# Onsager's bound, improved by the squares of the random-phase approximation: 6 electrons in 5 orbitals of cis-diazene with its N2–N3 bond stretched to 1.80 Å

cis-diazene (H₂N₂, SMILES [H]/N=N\[H], with its heavy atoms numbered from the left), with its N2–N3 bond stretched from 1.20 to 1.80 Å. Bond lengths in Å: N3–H4 1.04. We keep 6 electrons in 5 localized RHF/6-31G* orbitals, and freeze the other 10. Filled in the mean field: 1 = σ(N3–H4), 2 = sp(N3), 3 = π(N2–N3). Empty: 4 = π*(N2–N3), 5 = σ*(N3–H4). The exchange integrals (pq|pq) listed below are rounded up, to keep the repulsion positive.

H = Σ h_pq E_pq + ½ Σ (pq|rs) (E_pq E_rs − δ_qr E_ps), where E_pq = a†_p↑ a_q↑ + a†_p↓ a_q↓. It is defined by these rounded integrals, in units of 10 millihartree, with h_pq = h_qp and (pq|rs) = (qp|rs) = (rs|pq). Any others are zero.
h11 = −340, h22 = −330, h33 = −240, h44 = −243, h55 = −231, h12 = −27, h15 = −47, h25 = −1, h34 = 62
(11|11) = 78, (11|22) = 50, (11|33) = 39, (11|44) = 42, (11|55) = 67, (22|22) = 79, (22|33) = 43, (22|44) = 47, (22|55) = 48, (33|33) = 45, (33|44) = 47, (33|55) = 36, (44|44) = 52, (44|55) = 38, (55|55) = 65
(12|12) = 2, (13|13) = 3, (14|14) = 3, (15|15) = 17, (23|23) = 5, (24|24) = 6, (25|25) = 4, (34|34) = 20, (35|35) = 2, (45|45) = 2
(11|12) = 3, (11|15) = 6, (11|25) = 5, (11|34) = −16, (22|12) = 1, (22|15) = 14, (22|25) = −4, (22|34) = −19, (33|12) = 1, (33|15) = 8, (33|25) = −1, (44|12) = 1, (44|15) = 10, (44|25) = −1, (55|12) = 1, (55|15) = 1, (55|25) = 4, (55|34) = −14
(12|15) = 2, (12|25) = 2, (12|34) = −2, (13|14) = −2, (13|23) = 2, (13|24) = −2, (13|35) = 1, (13|45) = −2, (14|23) = −2, (14|24) = 2, (14|35) = −1, (14|45) = 2, (15|25) = −1, (15|34) = −6, (23|24) = −5, (23|35) = 1, (23|45) = −1, (24|35) = −1, (24|45) = 1, (25|34) = −1, (35|45) = −1

Proved bounds are rounded outwards, the gaps between them come from the printed numbers, and a number after “at most” is rounded up. Means, estimates and other approximate numbers below are rounded one at a time, so a list of them can miss its exact total in the last digit, and one that shows as zero may just be small. The bounds and gains that are used to compare choices come from unrounded coefficients, so a proof with rounded ones can differ from them. Choices that are combined are tuned again together, so their gains do not simply add.

The aim is to bound the lowest energy E of 6 electrons from below, by writing H as nonnegative operators plus a one-electron operator. Write E12 for E_pq with p = 1 and q = 2, n1 = E11, T12 = E12 + E21 and |A|² = A†A.

## The repulsion as a sum of squares

Measure the densities from their mean-field values: δn1 = n1 − 2, δn2 = n2 − 2, δn3 = n3 − 2, δn4 = n4 and δn5 = n5. Let X_pq be δn_p for p = q and T_pq for p < q, and W = ½ Σ (pq|rs) X_pq X_rs, summed over p ≤ q and r ≤ s. Then H − W = Σ h_pq E_pq + J − S. Here J is the mean field's Hartree potential less its Hartree energy, and S = ½ Σ (pr|rq) E_pq is the self-interaction:
J = −932 + 334 n1 + 344 n2 + 254 n3 + 272 n4 + 302 n5 + 10 T12 + 56 T15 − 70 T34
S = 51.5 n1 + 48 n2 + 37.5 n3 + 41.5 n4 + 45 n5 + 3.5 T12 + 6 T15 + 2 T25 − 4 T34

Completing the square in each X in turn (a Cholesky factorization) writes W as a sum of squares of Hermitian operators, whose weights are all positive: δn1 39, δn2 23, δn3 9.3, δn4 1.4, δn5 3.3, T12 0.76, T13 1.5, T14 0.83, T15 4.7, T23 1.7, T24 0.50, T25 0.19, T34 2.6, T35 0.79, T45 0.13. Dropping W, as Onsager did, leaves
H ≥ −932 − 57.5 n1 − 34 n2 − 23.5 n3 − 12.5 n4 + 26 n5 − 20.5 T12 + 3 T15 − 3 T25 − 4 T34
A one-electron operator is least when the lowest eigenvectors of its matrix are filled with two electrons each. Its eigenvalues, rounded down, are −69.4, −24.81, −22.47, −11.2 and 26.35, so E ≥ −932 − 2·69.4 − 2·24.81 − 2·22.47 = −1165.36. Here and below, weights and slacks are shown rounded, but the weights' signs and the bounds on the eigenvalues were checked in exact arithmetic.

## A trial state

H is small enough to diagonalize numerically, so we use the ground state and its energy to choose a short trial state, allowing up to seven configurations and 26 determinants in all. For an upper bound, mix these configurations, where |↑↓202⟩ means a†_1↑ a†_2↓ a†_3↑ a†_3↓ a†_5↑ a†_5↓ acting on the vacuum, and so on:
φ1 = |22200⟩
φ2 = |22020⟩
φ3 = |02202⟩
φ4 = |02022⟩
φ5 = |↑2↓↑↓⟩ − |↑2↓↓↑⟩ − |↓2↑↑↓⟩ + |↓2↑↓↑⟩
φ6 = |↑↓202⟩ − |↓↑202⟩
φ7 = |20220⟩
The determinant |22200⟩ has the energy −2·340 − 2·330 − 2·240 + 78 + 79 + 45 + 4·50 + 4·39 + 4·43 − 2·2 − 2·3 − 2·5 = −1110. By the Slater–Condon rules, the lower triangle of ⟨φi|H + 1110|φj⟩ is
φ1: 0
φ2: 20, 27
φ3: 17, 0, 183
φ4: 0, 17, 20, 206
φ5: 14, 4, 4, 14, 348
φ6: 2, 0, −46, 0, 2, 330
φ7: 6, 5, 0, 0, 0, 0, 99
Take ψ = 100 φ1 − 52 φ2 − 10 φ3 + 5 φ4 − 3 φ5 − 2 φ6 − 3 φ7. Then ⟨ψ|H + 1110|ψ⟩ = −163027 and ⟨ψ|ψ⟩ = 12882, so E ≤ −1110 − 163027/12882 ≤ −1122.65.

## Where the slack is

Dropping W treats every X as if it could stay at zero. But in |22200⟩ a transition density T_ia, from an orbital i to an emptier orbital a, has ⟨T_ia²⟩ = n_i − n_a, so the loss should be near ½ Σ (n_i − n_a)(ia|ia) = 3 + 17 + 6 + 4 + 20 + 2 = 52. The bounds are in fact about 42.71 apart, of which ⟨W⟩ in ψ is 32.81, and 9.90 is the one-electron operator's mean in ψ above its minimum.

## Squares that nearly vanish on the ground state

The de-excitation E_ia gives zero on the mean-field state, so a square built around it wastes little. With a little T_ia added, w E_ia + c T_ia = (w + c) E_ia + c E_ai has the form of an annihilation operator of the random-phase approximation. For any C = Σ c_pq X_pq and w > 0,
|w E_ia + C|²/w = w E_ai E_ia + ½ (T_ia C + C T_ia) + C²/w + ½ [E_ai − E_ia, C].
The two middle terms come out of W. The commutator is a one-electron operator, by [E_pq, E_rs] = δ_qr E_ps − δ_ps E_rq. The first term has to be paid for by the gap between the two orbitals' levels, which are the coefficients of n_i and n_a in the bound on H above. The operator E_ai E_ia is at most 2, and vanishes if a is empty or i is full, so for any split w = u + v with u, v ≥ 0,
2u (2 − n_i) + 2v n_a − w E_ai E_ia ≥ 0.
Subtracting this from H raises level i by 2u and lowers level a by 2v. For an estimate take C = c T_ia alone. It uses up the term ½ K T_ia² of W, where K = (ia|ia), when c + c²/w = K/2, and its commutator c (n_a − n_i) then gains c for each electron that i has more than a. The levels meet when 2w + 2c reaches their gap Δ, which gives c = KΔ/(2K + 2Δ).

| excitation i → a | K | Δ | c | w | estimated gain |
| --- | --- | --- | --- | --- | --- |
| 1 → 4 | 3 | 45 | 1.4 | 21.1 | 2.8 |
| 1 → 5 | 17 | 83.5 | 7.06 | 34.7 | 14.1 |
| 2 → 4 | 6 | 21.5 | 2.35 | 8.4 | 4.7 |
| 2 → 5 | 4 | 60 | 1.9 | 28.1 | 3.8 |
| 3 → 4 | 20 | 11 | 3.55 | 2.0 | 7.1 |
| 3 → 5 | 2 | 49.5 | 0.96 | 23.8 | 1.9 |

Excitations that share an orbital have to share its distance from the Fermi level, so begin with the best set that share none, leaving out any that gains under a tenth as much as the largest. That is 1 → 5 and 3 → 4, for an estimated gain of 21.2. Once T_ia² is used up, W can stay positive only if its other terms with T_ia go too. So each further X_pq enters C with about (ia|pq)/(1 + 2c/w), less whatever any other squares already take of that coupling. Since all the levels have to fit around one Fermi level, we take w and its split into u and v from a numerical optimization of every coefficient, and then tune them to suit this rule for C.

For 1 → 5 take u = 9.9 and v = 7.6:
39.6 − 19.8 n1 + 15.2 n5 − 17.5 E51E15 ≥ 0
|17.5 E15 + C15|²/17.5 ≥ 0, with C15 = 6.24 T15 + 3.06 δn1 + 7.68 δn2 + 4.71 δn3 + 5.89 δn4 + 0.17 δn5 + 1.12 T12 − 0.62 T25 − 2.92 T34
½ [E51 − E15, C15] = −6.24 n1 + 6.24 n5 + 0.31 T12 + 1.445 T15 + 0.56 T25

For 3 → 4 take u = 0.9 and v = 0:
3.6 − 1.8 n3 − 0.9 E43E34 ≥ 0
|0.9 E34 + C34|²/0.9 ≥ 0, with C34 = 2.5 T34 − 2.28 δn1 − 2.5 δn2 + 0.24 δn3 + 0.3 δn4 − 2.12 δn5 − 0.25 T12 − 0.15 T15 − 0.18 T25
½ [E43 − E34, C34] = −2.5 n3 + 2.5 n4 − 0.03 T34

Subtract all these nonnegative operators from H. An exact Cholesky factorization confirms that what remains of W is still a sum of squares. Its terms in the T_ia² are roughly
1.5 T14² + 0.010 T15² + 3.0 T24² + 1.9 T25² + 0.068 T34² + 1.0 T35²
Dropping it leaves
H ≥ −975.2 − 31.46 n1 − 34 n2 − 19.2 n3 − 15 n4 + 4.56 n5 − 20.81 T12 + 1.555 T15 − 3.56 T25 − 3.97 T34
Its eigenvalues, rounded down, are −53.62, −21.6, −12.63, −12.61 and 5.34, so E ≥ −975.2 − 2·53.62 − 2·21.6 − 2·12.63 = −1150.9.

The lower bound is at most 28.25 below the upper bound. Evaluating each nonnegative part in ψ shows where that slack lies.

| part | slack |
| --- | --- |
| the bound on E51E15 | 0.43 |
| the square for 1 → 5 | 1.82 |
| the bound on E43E34 | 0.39 |
| the square for 3 → 4 | 1.07 |
| what remains of W | 15.62 |
| the one-electron part | 8.91 |
| rounding of the total and of the rows above | 0.01 |

## What to add next

- A square for another excitation takes its exchange integral out of W, but competes for the same gaps.
- The bound on E_ai E_ia is loose when both electrons have moved from i to a. Squares of pair operators can put that slack to use. A plain square leaves a loss of K − 2c = K²/(K + Δ), which is roughly twice the pair's true correlation energy, so they should win back about half of that.
- Any sum q of the δn is an integer, so q(q + 1) ≥ 0 and q(q − 1) ≥ 0. Subtracting a multiple of the first spends some of W to lower those orbitals' levels, and of the second to raise them, which can leave more room for u and v.
- A leftover term in T_ia lets the one-electron part mix i and a without paying any repulsion. Centring the squares on another density adds that density's potential, which can cancel the term.

With every coefficient optimized numerically, the inequalities used so far would give about −1150.60. The table has a selection of candidates. The last column is how much each candidate would add to that, optimized in the same way (computed, not proved).

| candidate | evidence | gain |
| --- | --- | --- |
| a square for 1 → 4 | what remains of W's T14² term is 2.3 in ψ, and level 4 is now 16.5 above level 1 | 1.98 |
| a square for 2 → 4 | what remains of W's T24² term is 4.4 in ψ, and level 4 is now 19.0 above level 2 | 3.61 |
| a square for 2 → 5 | what remains of W's T25² term is 3.8 in ψ, and level 5 is now 38.6 above level 2 | 4.08 |
| a square for 3 → 5 | what remains of W's T35² term is 1.6 in ψ, and level 5 is now 23.8 above level 3 | 0.54 |
| pair squares for 1 → 5 | ½ K²/(K + Δ) ≈ 1.44 | 1.60 |
| pair squares for 3 → 4 | ½ K²/(K + Δ) ≈ 6.45 | 0.79 |
| a downward shift of levels 3 and 4 | now at −19.2 and −15.0 | 0.00 |
| an upward shift of levels 3 and 4 | now at −19.2 and −15.0 | 0.28 |
| new centres | T34 has the coefficient −4.0, and level 4 is now 4.2 above level 3 | 8.10 |

Go through the best candidates in order of gain, keeping each that still adds enough to those already kept, up to three now and two more in a second and last round. What counts as enough is set afresh in each round, from its best gain and the distance to the upper bound. Take new centres, a square for 2 → 5 and a square for 2 → 4, for a bound of about −1137.26.

After that the others would add: a square for 1 → 4, 0.91; a square for 3 → 5, 0.77; pair squares for 1 → 5, 1.52; pair squares for 3 → 4, 0.95; a downward shift of levels 3 and 4, 0.00; an upward shift of levels 3 and 4, 0.51.

Take pair squares for 1 → 5 as well, for a bound of about −1135.74.

## The improved proof

Start again from Onsager's form of H, with new weights and with operators D in place of the C. The weights are found as before, and the D follow the same rule as the C. With that rule and the rounding, the proof can fall short of the optimized bound.

With the pair operator P_p = a_p↓ a_p↑, the bound on E_ai E_ia still holds after subtracting 2u |P_i†|² + 2v |P_a|². Put in their place 2u |P_i† + t P_a†|² + 2v |P_a + t P_i|², which nearly vanish if −t is near the amplitude for moving the pair from i to a. Since 2 (P_a†P_i + P_i†P_a) = T_ia² − 2 E_ai E_ia + n_a − n_i, 2|P_i|² ≤ n_i and 2|P_a†|² ≤ 2 − n_a, that gives
2u (2 − n_i) + 2v n_a + ½ s (T_ia² + n_a − n_i) + u t² (2 − n_a) + v t² n_i − w E_ai E_ia ≥ 0,
where s = 2 (u + v) t and w = u + v + s. We round u t² and v t² up.

For 1 → 5 take u = 3.3, v = 11.7 and s = 5.5, so that t ≈ 0.18:
13.44 − 8.95 n1 + 26.03 n5 + 2.75 T15² − 20.5 E51E15 ≥ 0
|20.5 E15 + D15|²/20.5 ≥ 0, with D15 = 4.64 T15 + 3.6 δn1 + 8.8 δn2 + 5.6 δn3 + 7 δn4 + 0.1 δn5 + 1.4 T12 − 0.58 T25 − 3.23 T34
½ [E51 − E15, D15] = −4.64 n1 + 4.64 n5 + 0.29 T12 + 1.75 T15 + 0.7 T25

For 3 → 4 take u = 1.8 and v = 0:
7.2 − 3.6 n3 − 1.8 E43E34 ≥ 0
|1.8 E34 + D34|²/1.8 ≥ 0, with D34 = 3.32 T34 − 3.1 δn1 − 3.5 δn2 + 0.4 δn3 + 0.5 δn4 − 2.9 δn5 − 0.3 T12 − 0.28 T15 − 0.14 T25
½ [E43 − E34, D34] = −3.32 n3 + 3.32 n4 − 0.05 T34

For 2 → 5 take u = 0 and v = 4.3:
8.6 n5 − 4.3 E52E25 ≥ 0
|4.3 E25 + D25|²/4.3 ≥ 0, with D25 = 1.46 T25 + 2.8 δn1 − 2.4 δn2 − 0.4 δn3 − 0.3 δn4 + 2.1 δn5 + 1.2 T12 − 0.12 T15 − 0.32 T34
½ [E52 − E25, D25] = −1.46 n2 + 1.46 n5 + 0.06 T12 + 0.6 T15 − 2.25 T25

For 2 → 4 take u = 2.6 and v = 0:
10.4 − 5.2 n2 − 2.6 E42E24 ≥ 0
|2.6 E24 + D24|²/2.6 ≥ 0, with D24 = 1.77 T24 − 0.8 T13 + 0.8 T14 − 2.1 T23 − 0.4 T35 + 0.4 T45
½ [E42 − E24, D24] = −1.77 n2 + 1.77 n4 − 0.4 T12 − 0.2 T25 − 1.05 T34

To recentre, replace each X by X − x in the D and in what remains of W, and each E_ia in its square by E_ia − x_ia/2. These squares stay nonnegative, and the commutators don't change. The x are tuned numerically along with the weights, and x_ia tends to have the opposite sign to the leftover coefficient of T_ia:
−0.06 for δn1, −0.14 for δn2, −0.38 for δn3, 0.52 for δn4, 0.06 for δn5, 0.24 for T12, −0.04 for T15, 0.06 for T25, 0.02 for T34
The old squares minus the new ones is linear in the X, and joins the one-electron part. It is Σ (pq|rs) x_pq (X_rs − ½ x_rs) + ½ Σ (w − 2s) x_ia (T_ia − ½ x_ia). That comes to
5.64235 − 0.18 n1 − 4.02 n2 + n3 + 2.14 n4 − 0.6 n5 + 0.36 T12 − 0.67 T15 + 1.229 T25 + 2.898 T34

Subtract all these nonnegative operators from H. An exact Cholesky factorization confirms that what remains of W is still a sum of squares. Its terms in the T_ia² are roughly
1.3 T14² + 0.013 T15² + 0.025 T24² + 0.017 T25² + 0.024 T34² + 0.94 T35²
Dropping it leaves
H ≥ −957.39765 − 44.09 n1 − 29.59 n2 − 15.58 n3 − 15.45 n4 − 15.33 n5 − 20.09 T12 − 0.02 T15 − 0.021 T25 − 0.002 T34
Its eigenvalues, rounded down, are −58.2, −15.59, −15.49, −15.45 and −15.33, so E ≥ −957.39765 − 2·58.2 − 2·15.59 − 2·15.49 = −1135.95765.

The lower bound is at most 13.31 below the upper bound. Evaluating each nonnegative part in ψ shows where that slack lies.

| part | slack |
| --- | --- |
| the bound on E51E15 | 0.33 |
| the square for 1 → 5 | 0.61 |
| the bound on E43E34 | 0.77 |
| the square for 3 → 4 | 0.67 |
| the bound on E52E25 | 0.20 |
| the square for 2 → 5 | 1.14 |
| the bound on E42E24 | 0.01 |
| the square for 2 → 4 | 3.00 |
| what remains of W | 5.92 |
| the one-electron part | 0.66 |

## Result

So, rounding outwards, −1135.96 ≤ E ≤ −1122.65 is proved for this Hamiltonian. The window is 13.31 wide (about 133 millihartree), against the 12.65 by which the upper bound lies below the mean-field determinant. Diagonalizing in floating point gives E ≈ −1122.90, which isn't part of the proof.